Bounds on the magnetization curve of the mixed-spin (1, 1/2) Heisenberg antiferromagnet on the bond-decorated martini lattice, J = (1/3, 1, 3/4)

Spins 1 (A, B and C sites) and 1/2 (D sites) sit on the infinite martini lattice with an extra site on every bond. Its 2D cell has ten sites (A1 to A3, B, C1 to C3, D1 to D3), and D2(0,1) is D2 shifted by (0,1) cells. Each cell's twelve bonds form three symmetry classes:
class 1, J₁ = 1/3: A1–C1, A1–C3, A2–C1, A2–C2, A3–C2, A3–C3 (making hexagons)
class 2, J₂ = 1: A1–D2, A2–D1, A3–D3 (making dimers)
class 3, J₃ = 3/4: B–D1, B–D2(0,1), B–D3(1,0) (making three-arm stars)
H = Σ J Sᵢ·Sⱼ − h Σ Sᶻᵢ counts each bond once, with ħ = 1. Bound the ground-state energy per site e at every h ≥ 0, and the field h* at which all spins become polarized.

Decimal bounds and ranges are rounded outwards (lower ends down, upper ends up). Gaps and the trial energy's size come from the rounded bounds.

Let c₁, c₂, c₃ be the mean of ⟨S·S⟩ over each class, and m that of ⟨Sᶻ⟩, which by site letter is m = (3/10)m(A) + (1/10)m(B) + (3/10)m(C) + (3/10)m(D). Then e = (1/5)c₁ + (3/10)c₂ + (9/40)c₃ − hm. A piece with total spin T has Tᶻ ≤ T, so any rising line under its levels, plotted against T, is an operator inequality in Tᶻ. Averaged over the piece's symmetry copies, it holds for these means in any state. S₁, S₂, … are a piece's spins as listed, and a sum of spins shares its letter with its quantum number.

The bond A1–C1 has levels −2, −1, 1 at T = 0, 1, 2, so c₁ ≥ max[−2, m(A) + m(C) − 2, 2m(A) + 2m(C) − 3].
The bond D2–A1 has levels −1, 1/2 at T = 1/2, 3/2, so c₂ ≥ max[−1, (3/2)m(A) + (3/2)m(D) − 7/4].
The bond D1–B likewise gives c₃ ≥ max[−1, (3/2)m(B) + (3/2)m(D) − 7/4].
(a) On the three-arm star {B, D1, D2(0,1), D3(1,0)}, K = S₂+S₃+S₄ and T = S₁+K give S₁·K = (1/2)T(T+1) − (1/2)K(K+1) − 1. Its lowest level for each T is −5/2, −1, 3/2 at T = 1/2, 3/2, 5/2, and Tᶻ averages to m(B) + 3m(D). So
  3c₃ ≥ max[−5/2, (3/2)m(B) + (9/2)m(D) − 13/4, (5/2)m(B) + (15/2)m(D) − 19/4].
(b) On the two-arm star {A1, C1, C3}, K = S₂+S₃ and T = S₁+K give S₁·K = (1/2)T(T+1) − (1/2)K(K+1) − 1. Its lowest level for each T is −2, −3, −1, 2 at T = 0, 1, 2, 3, and Tᶻ averages to m(A) + 2m(C). So
  2c₁ ≥ max[−3, 2m(A) + 4m(C) − 5, 3m(A) + 6m(C) − 7].
(c) On the two-arm star {D1, A2, B}, K = S₂+S₃ and T = S₁+K give S₁·K = (1/2)T(T+1) − (1/2)K(K+1) − 3/8. Its lowest level for each T is −1, −3/2, 1 at T = 1/2, 3/2, 5/2, and Tᶻ averages to m(A) + m(B) + m(D). So
  c₂ + c₃ ≥ max[−3/2, (5/2)m(A) + (5/2)m(B) + (5/2)m(D) − 21/4].
(d) On the two-arm star {A1, D2, C1}, K = S₂+S₃ and T = S₁+K give S₁·K = (1/2)T(T+1) − (1/2)K(K+1) − 1. Its lowest level for each T is −5/2, −1, 3/2 at T = 1/2, 3/2, 5/2, and Tᶻ averages to m(A) + m(C) + m(D). So
  c₁ + c₂ ≥ max[−5/2, (3/2)m(A) + (3/2)m(C) + (3/2)m(D) − 13/4, (5/2)m(A) + (5/2)m(C) + (5/2)m(D) − 19/4].

Minimizing e under these, with c₁ ≤ 1, c₂ ≤ 1/2, c₃ ≤ 1/2, |m(A)| ≤ 1, |m(B)| ≤ 1, |m(C)| ≤ 1 and |m(D)| ≤ 1/2, gives a broken line:
h | optimal c₁, c₂, c₃ | optimal m(A), m(B), m(C), m(D) | e ≥
0 to 6/7 | −3/2, −1, −1/2 | 0, 5/6, 1/2, 0 | −57/80 − (7/30)h
6/7 to 12/11 | −1, −1, −1/2 | 1/2, 1, 1/2, −1/6 | −49/80 − (7/20)h
12/11 to 9/8 | −1/3, −1, −1/2 | 5/9, 8/9, 7/9, −1/18 | −23/48 − (17/36)h
9/8 to 13/8 | −1/3, −5/6, −2/3 | 5/9, 2/3, 7/9, 1/18 | −7/15 − (29/60)h
13/8 to 19/8 | 0, −1, −1/2 | 1/3, 2/3, 1, 1/6 | −33/80 − (31/60)h
19/8 to 5/2 | 2/3, −2/3, −5/6 | 7/9, 2/3, 1, −1/18 | −61/240 − (7/12)h
5/2 to 21/8 | 1, −1/3, −5/6 | 1, 2/3, 1, −1/18 | −7/80 − (13/20)h
21/8 to 23/8 | 1, 1/6, −1/3 | 1, 2/3, 1, 5/18 | 7/40 − (3/4)h
above 23/8 | 1, 1/2, 1/2 | 1, 1, 1, 1/2 | 37/80 − (17/20)h
As e is concave in h, and its slope is at least −17/20, only the corners need proof, each by a positive combination of the inequalities. For example:
  h = 0: e = (3/40)c₂ + (1/5)c₁ + (9/40)(c₂ + c₃) ≥ −3/40 − 3/10 − 27/80 = −57/80
  h = 13/8: e = (1/16)(2c₂ − 3m(A) − 3m(D)) + (1/20)(2c₃ − 3m(B) − 3m(D)) + (1/80)(2c₃ − m(B) − 3m(D)) + (1/16)(2c₁ − 3m(A) − 6m(C)) + (1/10)(c₂ + c₃) + (3/80)(2c₁ + 2c₂ − 3m(A) − 3m(C) − 3m(D)) ≥ −7/32 − 7/40 − 13/480 − 7/16 − 3/20 − 39/160 = −601/480
  h = 23/8: e = (1/80)(−m(A)) + (37/80)(−m(C)) + (1/5)(c₁ − 2m(A) − 2m(C)) + (3/20)(2c₂ − 3m(A) − 3m(D)) + (3/40)(2c₃ − 3m(B) − 3m(D)) + (1/80)(6c₃ − 5m(B) − 15m(D)) ≥ −1/80 − 37/80 − 3/5 − 21/40 − 21/80 − 19/160 = −317/160

Trial states give upper bounds. In the cone state the spins have azimuth 0° at A1, 0° at A2, 0° at A3, 0° at B, 180° at C1, 180° at C2, 180° at C3, 180° at D1, 180° at D2, 180° at D3 in every cell, and one polar angle θ. So e ≤ −(37/80) sin²θ + (37/80) cos²θ − (17/20)h cos θ, which is least at cos θ = (17/37)h, up to 1.
State 1 has all spins up: c₁ = 1, c₂ = 1/2, c₃ = 1/2 and m = 17/20, so e ≤ 37/80 − (17/20)h.

The pieces are added one at a time below. Gaps are relative to 0.462, the size of the trial energy at h = 0. The last column is what the inequalities allow once e is at most the trial energy, before that is rounded.
h | e ≥ from bonds | with (a) | with (b) | with (c) | with (d) | e ≤ | gap | m over its saturated value
0 | −0.925 | −0.888 | −0.788 | −0.713 | −0.713 | −0.462 (cone) | 54% | ≤ 0.58
0.5 | −1.000 | −0.913 | −0.888 | −0.846 | −0.830 | −0.511 (cone) | 69% | ≤ 0.71
1 | −1.175 | −1.038 | −1.038 | −1.013 | −0.963 | −0.657 (cone) | 66% | ≤ 0.83
1.5 | −1.400 | −1.262 | −1.232 | −1.213 | −1.192 | −0.901 (cone) | 63% | 0.14 to 0.93
2 | −1.625 | −1.520 | −1.455 | −1.446 | −1.446 | −1.243 (cone) | 44% | 0.34 to 1.00
2.5 | −1.850 | −1.778 | −1.713 | −1.713 | −1.713 | −1.662 (state 1) | 11% | 0.55 to 1.00

Above h = 23/8 the lower bound equals the polarized state's energy, so h* ≤ 23/8. The cone is lower than that state up to h = 37/17. Small tilts εu, with u = −3, −3, −3, −6, 1, 1, 1, 8, 8, 8 on A1, A2, A3, B, C1, C2, C3, D1, D2, D3, do better. As Σ(uᵢ − uⱼ)² is 96, 363 and 588 by class, they change a cell's energy by ε²/2 times hΣSᵢuᵢ² − ΣJSᵢSⱼ(uᵢ − uⱼ)² = 162h − 434, which is negative for h < 217/81. So 2.679 ≤ h* ≤ 2.875.